Gap of an XYZ ferromagnet at its factorizing field on the breathing kagome lattice

Spins ½ sit on the breathing kagome lattice (each site has 2 up-triangle bonds and 2 down-triangle bonds). H sums a term h over the bonds: P + 3Q on up-triangle bonds and (1/2)P + (3/2)Q on down-triangle bonds, where P projects on |↑↑⟩ − 2|↓↓⟩ and Q on the singlet. Bound the least nonzero level Δ in the limit of large tori.

All bounds are rounded outwards (lower ones down, upper ones up). The percentage width comes from the printed bounds.

In Pauli matrices, h = 1 − (19/20)XX′ − (11/20)YY′ − (1/2)ZZ′ − (3/20)(Z + Z′) on up-triangle bonds and h = 1/2 − (19/40)XX′ − (11/40)YY′ − (1/4)ZZ′ − (3/40)(Z + Z′) on down-triangle bonds. The two uniform products of |↑⟩ ± (√2/2)|↓⟩ have zero energy, and overlap by 1/3 per site.

Upper bounds. Call one ground state's spin 0 and the orthogonal spin 1. Then h on up-triangle bonds gives 01 the energy 19/10 and 11 the energy 1/5, with amplitude −11/10 for 01 ↔ 10 and −√2/5 for 01 ↔ 11; h on down-triangle bonds gives 01 the energy 19/20 and 11 the energy 1/10, with amplitude −11/20 for 01 ↔ 10 and −√2/10 for 01 ↔ 11. Waves of a few flips become orthogonal to both ground states on large tori. One flip spread evenly over all sites costs 2 × 4/5 + 2 × 2/5 = 12/5. The normalized uniform waves of one flip, two on up-triangle bonds and two on down-triangle bonds have the matrix [[12/5,−2√2/5,−√2/5], [−2√2/5,28/5,0], [−√2/5,0,17/2]], whose lowest level gives Δ ≤ 2.30. Bloch waves of all configurations within 1, 2 moves of one flip (9, 35 per cell, 0.04 s) give 2.30, 2.27, and 95.2% of the best one's weight is on single flips. Allowing up to 5 moves gains nothing in the first 3 digits.

Lower bounds come from H² ≥ γH. In H², products of disjoint bonds are ≥ 0, and adjacent ones obey {h,h′} ≥ −c(h + h′), with c set by the worse parity sector of three spins:
down-triangle then down-triangle, on ↓↑↑, ↑↓↑, ↑↑↓, ↓↓↓: h + h′ = [[17,−15,0,−4], [−15,30,−15,0], [0,−15,17,−4], [−4,0,−4,16]]/20, {h,h′} = [[60,−255,241,−92], [−255,450,−255,120], [241,−255,60,−92], [−92,120,−92,128]]/400, c = 181/340
down-triangle then up-triangle, on ↓↑↑, ↑↓↑, ↑↑↓, ↓↓↓: h + h′ = [[19,−15,0,−8], [−15,45,−30,0], [0,−30,32,−4], [−8,0,−4,24]]/20, {h,h′} = [[60,−255,241,−92], [−255,450,−255,120], [241,−255,60,−92], [−92,120,−92,128]]/200, c = 0.7570 ≤ 0.757
up-triangle then up-triangle, on ↓↑↑, ↑↓↑, ↑↑↓, ↓↓↓: h + h′ = [[17,−15,0,−4], [−15,30,−15,0], [0,−15,17,−4], [−4,0,−4,16]]/10, {h,h′} = [[60,−255,241,−92], [−255,450,−255,120], [241,−255,60,−92], [−92,120,−92,128]]/100, c = 181/170
Also h ≤ h² ≤ 3h on up-triangle bonds and (1/2)h ≤ h² ≤ (3/2)h on down-triangle bonds. So the weakest bonds, the up-triangle ones, are left with γ = 1 − 2 × 181/170 − 4 × 0.757 ≈ −4.2, which proves nothing.

Knabe's argument squares the star of bonds at each site, which counts each adjacent pair once and each h² twice. The star of 4 has gap ≥ 0.639. Then the weakest bonds, the up-triangle ones, are left with γ = 0.639 + 0.639 − 3 ≈ −1.7, which proves nothing.
The triangles of bonds have gap 7/5 or 7/10. Square each instead, correct the count of h², and pay c for the adjacent pairs left over. Then the weakest bonds, the down-triangle ones, are left with γ = 1 × 0.7 − 4 × 0.757 ≈ −2.3, which proves nothing.

A semidefinite program instead splits H² − γH, sharing out its nearby products and each P and Q among clusters so that every cluster's operator is ≥ 0:
clusters added | shapes so far | unknown weights | Δ ≥ | seconds
three connected sites | 3 | 8 | 0.0850 | 0.04
a site with its neighbours and all their mutual bonds | 4 | 24 | 0.917 | 0.07
loops of 3 and 6 sites | 5 | 32 | 1.11 | 0.1
all connected sets of 4 | 11 | 76 | 1.14 | 0.2
all connected sets of 5 | 24 | 264 | 1.47 | 0.7
two loops with a common bond, up to 7 sites | 26 | 316 | 1.81 | 1
Without the products of disjoint bonds, the last row would give 0.701.

So 1.81 ≤ Δ ≤ 2.27, a width of 20% of the upper bound.